The one-dimensional soft-Coulomb model of H–He–H

Four electrons on a continuous line repel by w(r) = 1/√(r² + 2.25), in atomic units. Fixed nuclei of charges 1, 2 and 1 at x = −4, 0 and 4 attract each with v(x) = −1/√((x + 4)² + 2.25) − 2/√(x² + 2.25) − 1/√((x − 4)² + 2.25). E is the lowest singlet, and E′ the lowest triplet. Nuclear repulsion is not included.

Bounds, including those on v, orbital energies and Onsager's cost, are rounded outwards (lower ones down, upper ones up). Gaps and the percentage recovered come from the printed numbers.

Cutting the line at ±16 with Neumann conditions can only lower E, and v ≥ −0.258 outside. With one, two, three or four electrons out there, their repulsion dropped and the rest bounded as below, the energy is at least −3.216 − 0.258 = −3.474, −2.592 − 2 × 0.258 = −3.108, −1.535 − 3 × 0.258 = −2.309 or −4 × 0.258 = −1.032. So a lower bound for |x| < 16 holds on the whole line, up to −3.474.

At the nuclei, v(0) = −1/√18.25 − 4/3 − 1/√18.25 = −1.801 and v(4) = −1/√66.25 − 2/√18.25 − 2/3 = −1.258. Inside the cuts, orbitals 1 to 6 have energies of at least −1.535, −1.206, −1.057, −0.860, −0.664, −0.521. Dropping w gives E ≥ −2 × 1.535 − 2 × 1.206 = −5.482.

Onsager: w is positive definite, so the four electrons with countercharges 1, 1.5 and 1 at −4, 0 and 4 have energy ≥ 0, self-terms included. In place of their repulsion, v becomes −0.5/√(x² + 2.25), at a cost of ½(4 + 1² + 1.5² + 1²)w(0) + 3w(4) + w(8) ≤ 3.576. The new levels inside the cuts give E ≥ −2 × 0.213 − 2 × 0.078 − 3.576 = −4.158, recovering 69% of w's effect (about 1.91).

A preliminary trial state gives E ≤ −3.56. Bazley's inequality w ≥ P[P(w + c)⁻¹P]⁻¹P − c holds for any projection P and shift c > 0. If P keeps the orbital products with energy under the cutoff −3.56 + 6c, all others stay at or above −3.56, and a finite matrix gives the bound. Projected singly, the pairs in the orbitals (1,1,2,2), even or odd under exchange, would trade means for harmonic means:
pair | number | ⟨w⟩ | 1/⟨1/(w + 0.05)⟩ − 0.05
(1,1) even | 1 | 0.511 | 0.473
(1,2) odd | 3 | 0.373 − 0.057 ≈ 0.316 | 0.286
(1,2) even | 1 | 0.373 + 0.057 ≈ 0.430 | 0.377
(2,2) even | 1 | 0.360 | 0.281
First order is about −5.482 + 0.511 + 3 × 0.316 + 0.430 + 0.360 ≈ −3.233. The cutoff −3.26 keeps 385 singlets and gives −3.572. The best trial state's main configurations in the first eight orbitals have these uncertified weights.
orbitals | energy | in that matrix's lowest state | in the best trial state
(1,1,2,2) | −2 × 1.535 − 2 × 1.206 = −5.482 | 0.3243 | 0.3241
(1,1,2,4) | −2 × 1.535 − 1.206 − 0.860 = −5.136 | 0.2925 | 0.2920
(1,1,3,3) | −2 × 1.535 − 2 × 1.057 = −5.184 | 0.1914 | 0.1895
(1,1,3,5) | −2 × 1.535 − 1.057 − 0.664 = −4.791 | 0.0579 | 0.0576
(1,1,4,4) | −2 × 1.535 − 2 × 0.860 = −4.790 | 0.0484 | 0.0483
(1,2,2,3) | −1.535 − 2 × 1.206 − 1.057 = −5.004 | 0.0336 | 0.0349
(1,1,2,6) | −2 × 1.535 − 1.206 − 0.521 = −4.797 | 0.0217 | 0.0216
all others | – | 0.0302 | 0.0320

Rayleigh–Ritz with walls at ±16 gives upper bounds, and gaps are relative to w's effect, 1.91.
c | cutoff | Neumann states | lower | upper | gap | time
0.05 | −3.26 | 385 | −3.5716 | −3.5689 | 0.14% | 0.15 s
0.2 | −2.36 | 1518 | −3.56997 | −3.56938 | 0.031% | 1.3 s
So −3.56997 ≤ E ≤ −3.56938. The trial state has ⟨Σw⟩ ≈ 1.61 and largest natural occupations 1.976, 1.475, 0.521, 0.022, with 1.10, 1.80 and 1.10 electrons nearest to x = −4, 0 and 4.

The same method encloses the other state.
state | bound without w (inside the cuts) | main orbitals and weight | lower | upper | minus E
lowest triplet | −5.333 | (1,1,2,3), 54% | −3.5550 | −3.5539 | [0.01438, 0.01607]

Moving the three nuclei gives:
spacings | nuclear repulsion | that plus E | E′ − E (≥ 0 by Lieb–Mattis)
3, 3 | 4w(3) + w(6) = 1.3543 | [−2.5188, −2.5172] | [0.0622, 0.0659]
3.5, 3.5 | 4w(3.5) + w(7) = 1.1901 | [−2.5170, −2.5155] | [0.0322, 0.0369]
4, 4 | 4w(4) + w(8) = 1.059188 | [−2.51079, −2.51019] | [0.01438, 0.01607]
4.5, 4.5 | 4w(4.5) + w(9) = 0.9529 | [−2.5104, −2.5074] | [0.0026, 0.0086]
5.5, 5.5 | 4w(5.5) + w(11) = 0.7917 | [−2.5126, −2.5095] | [0, 0.0037]